Intermediate Hamiltonians for the Buckingham polarization potential

In the continuum in three dimensions, H = −∇² + V(r) (ħ = 1, mass ½), with V(r) = −24/(1 + r²)². Bound the lowest level E with ℓ = 0 and with ℓ = 1, by splitting off a solvable Coulomb Hamiltonian H₀ and projecting the rest on N functions. Errors, in brackets, are relative to the binding energy.

Bounds are rounded outwards (lower ones down, upper ones up), and the Sturmians' κ and Z in the safe direction. Errors come from the printed numbers.

Write H = H₀ + W with W > 0. By Cauchy–Schwarz, W ≥ Σ|i⟩(B⁻¹)ᵢⱼ⟨j| for any N functions, where Bᵢⱼ = ⟨i|1/W|j⟩. Bazley takes H₀'s lowest eigenstates, so the levels are bounded below by those of an N×N matrix, but capped at the first level of H₀ that is left out. Ritz's upper bound uses ⟨i|W|j⟩ in place of B⁻¹. Integrals and eigenvalues are enclosed in interval arithmetic, and errors are measured from the middle of a validated node count's interval. The tables give that matrix's lowest eigenvalue, the cap, and the resulting bounds.

For ℓ = 0, −8.396672 < E < −8.396671, and the next level is between −0.3891 and −0.3890. The base potential −8.2/r leaves W = 8.2/r − 24/(1 + r²)². H₀'s levels begin −16.81, −4.2025 and −1681/900, and its first two reduced radial functions are r e^(−41r/10) and (1 − 41r/20)r e^(−41r/20). In the first, ⟨1/W⟩ ≈ 0.401378, whose inverse 2.49142 replaces ⟨W⟩ ≈ 15.1624. For N = 2, with normalized functions, B ≈ [[0.401378, −0.109348], [−0.109348, 0.375100]] and B⁻¹ ≈ [[2.70635, 0.788947], [0.788947, 2.89595]].
N | matrix's lowest | cap | lower | Ritz | lower, next level
1 | −14.319 | −4.2025 | −14.32 (71%) | −1.64 (80%) | −4.21 (982%)
2 | −14.152 | −1681/900 | −14.16 (69%) | −5.34 (36%) | −1.87 (381%)
3 | −14.101 | −1.050625 | −14.11 (68%) | −5.67 (32%) | −1.259 (224%)
4 | −14.078 | −0.6724 | −14.08 (68%) | −5.78 (31%) | −1.259 (224%)
6 | −14.060 | −1681/4900 | −14.06 (67%) | −5.87 (30%) | −1.259 (224%)

The deeper base −41/r, tuned for N = 6, has the levels −420.25, −1681/16 and −1681/36. In its lowest state, ⟨1/W⟩ ≈ 0.00189029, whose inverse 529.019 replaces ⟨W⟩ ≈ 816.834. For N = 2, with normalized functions, B ≈ [[0.00189029, −0.000767237], [−0.000767237, 0.00842108]] and B⁻¹ ≈ [[549.334, 50.0493], [50.0493, 123.310]].
N | matrix's lowest | cap | lower | Ritz | lower, next level
1 | 108.8 | −1681/16 | −105.1 (1150%) | 397 (4830%) | −106 (27100%)
2 | −1.008 | −1681/36 | −46.7 (456%) | 5.9 (170%) | −46.7 (11900%)
3 | −8.4390 | −1681/64 | −26.3 (213%) | −7.98 (5.0%) | −26.3 (6660%)
4 | −8.576 | −16.81 | −16.81 (100%) | −8.28 (1.4%) | −16.9 (4240%)
6 | −8.576 | −1681/196 | −8.58 (2.2%) | −8.28 (1.4%) | −8.58 (2110%)
The cap sets the lower bound on E at N = 1, 2, 3, 4 and 6.

Bound Coulomb states are not complete, but the Sturmians Sₙ, which are r e^(−κr) times Laguerre polynomials orthonormal in the weight 1/r, are. With a base −Z/r, they make H₀ + κ² diagonal, with entries 2κ(n + 1) − Z for n = 0, 1, …. Projecting W on Sₙ/r then proves E ≥ −κ² if that diagonal plus B⁻¹ is positive, and no omitted entry is negative. Any Z ≥ 7.8 keeps W positive, and Z is taken about as large as the omitted entries allow. The Ritz column uses its own κ, at which −κ² is its result. For N = 1, κ = 2.951 and Z = 11.8 give the entries −5.898 and 0.004, and B⁻¹ ≈ 5.89840 lifts the first to 0.00040. For N = 2, κ = 2.9012 and Z = 17.4 give the entries −11.5976, −5.7952 and 0.0072. Then B ≈ [[0.08519247, −0.009605433], [−0.009605433, 0.08301728]], and the sum [[0.295682, 1.37610], [1.37610, 6.40971]] has determinant 0.0016.
N | κ | Z | lower | Sturmian Ritz | time
1 | 2.951 | 11.8 | −8.71 (3.7%) | −7.39 (12%) | 70 ms
2 | 2.9012 | 17.4 | −8.417 (0.24%) | −8.04 (4.2%) | 0.2 s
3 | 2.8989 | 23 | −8.4037 (0.084%) | −8.372 (0.29%) | 0.4 s
4 | 2.8982 | 28 | −8.3996 (0.035%) | −8.3868 (0.12%) | 0.7 s
6 | 2.897725 | 40 | −8.39682 (0.0018%) | −8.3942 (0.029%) | 1.3 s
From below, two Sturmians beat the best result with six bound states.

For ℓ = 1, −1.82458 < E < −1.82457. With the base −8.2/r, H₀'s levels begin −4.2025, −1681/900 and −1.050625, and its first two reduced radial functions are r²e^(−41r/20) and (1 − 41r/60)r²e^(−41r/30). In the first, ⟨1/W⟩ ≈ 0.527232, whose inverse 1.89670 replaces ⟨W⟩ ≈ 2.47891. For N = 2, with normalized functions, B ≈ [[0.5272323, 0.08902415], [0.08902415, 0.4770904]] and B⁻¹ ≈ [[1.95840, −0.365434], [−0.365434, 2.16423]].
N | matrix's lowest | cap | lower | Ritz
1 | −2.306 | −1681/900 | −2.31 (27%) | −1.72 (5.7%)
2 | −2.296 | −1.050625 | −2.30 (26%) | −1.742 (4.5%)
3 | −2.286 | −0.6724 | −2.29 (26%) | −1.749 (4.1%)
4 | −2.281 | −1681/3600 | −2.29 (26%) | −1.753 (3.9%)
6 | −2.275 | −1681/6400 | −2.28 (25%) | −1.756 (3.8%)

The deeper base −21/r, tuned for N = 6, has the levels −441/16, −49/4 and −441/64. In its lowest state, ⟨1/W⟩ ≈ 0.0341172, whose inverse 29.3107 replaces ⟨W⟩ ≈ 39.0143. For N = 2, with normalized functions, B ≈ [[0.03411720, −0.01096763], [−0.01096763, 0.07147839]] and B⁻¹ ≈ [[30.8315, 4.73078], [4.73078, 14.7161]].
N | matrix's lowest | cap | lower | Ritz
1 | 1.748 | −49/4 | −12.3 (574%) | 11.5 (730%)
2 | −1.8802 | −441/64 | −6.90 (278%) | −1.69 (7.4%)
3 | −1.8884 | −4.41 | −4.41 (142%) | −1.70 (6.8%)
4 | −1.8896 | −49/16 | −3.07 (68%) | −1.71 (6.3%)
6 | −1.8898 | −441/256 | −1.890 (3.6%) | −1.725 (5.5%)
The cap sets the lower bound on E at N = 1, 2, 3 and 4.

With Sturmians, the entries are 2κ(n + 2) − Z. For N = 1, κ = 1.49 and Z = 8.88 give the entries −2.92 and 0.06, and B⁻¹ ≈ 2.93519 lifts the first to 0.015. For N = 2, κ = 1.393 and Z = 11.1 give the entries −5.528, −2.742 and 0.044. Then B ≈ [[0.1676085, 0.05283604], [0.05283604, 0.1544667]], and the sum [[1.15937, −2.28744], [−2.28744, 4.51432]] has determinant 0.0014.
N | κ | Z | lower | Sturmian Ritz | time
1 | 1.49 | 8.88 | −2.23 (22%) | none found | 60 ms
2 | 1.393 | 11.1 | −1.95 (6.9%) | −1.10 (40%) | 0.2 s
3 | 1.372 | 13.7 | −1.883 (3.2%) | −1.737 (4.8%) | 0.5 s
4 | 1.362 | 16.3 | −1.856 (1.7%) | −1.774 (2.8%) | 0.9 s
6 | 1.3539 | 21 | −1.8331 (0.47%) | −1.784 (2.2%) | 1.2 s
From below, three Sturmians beat the best result with six bound states.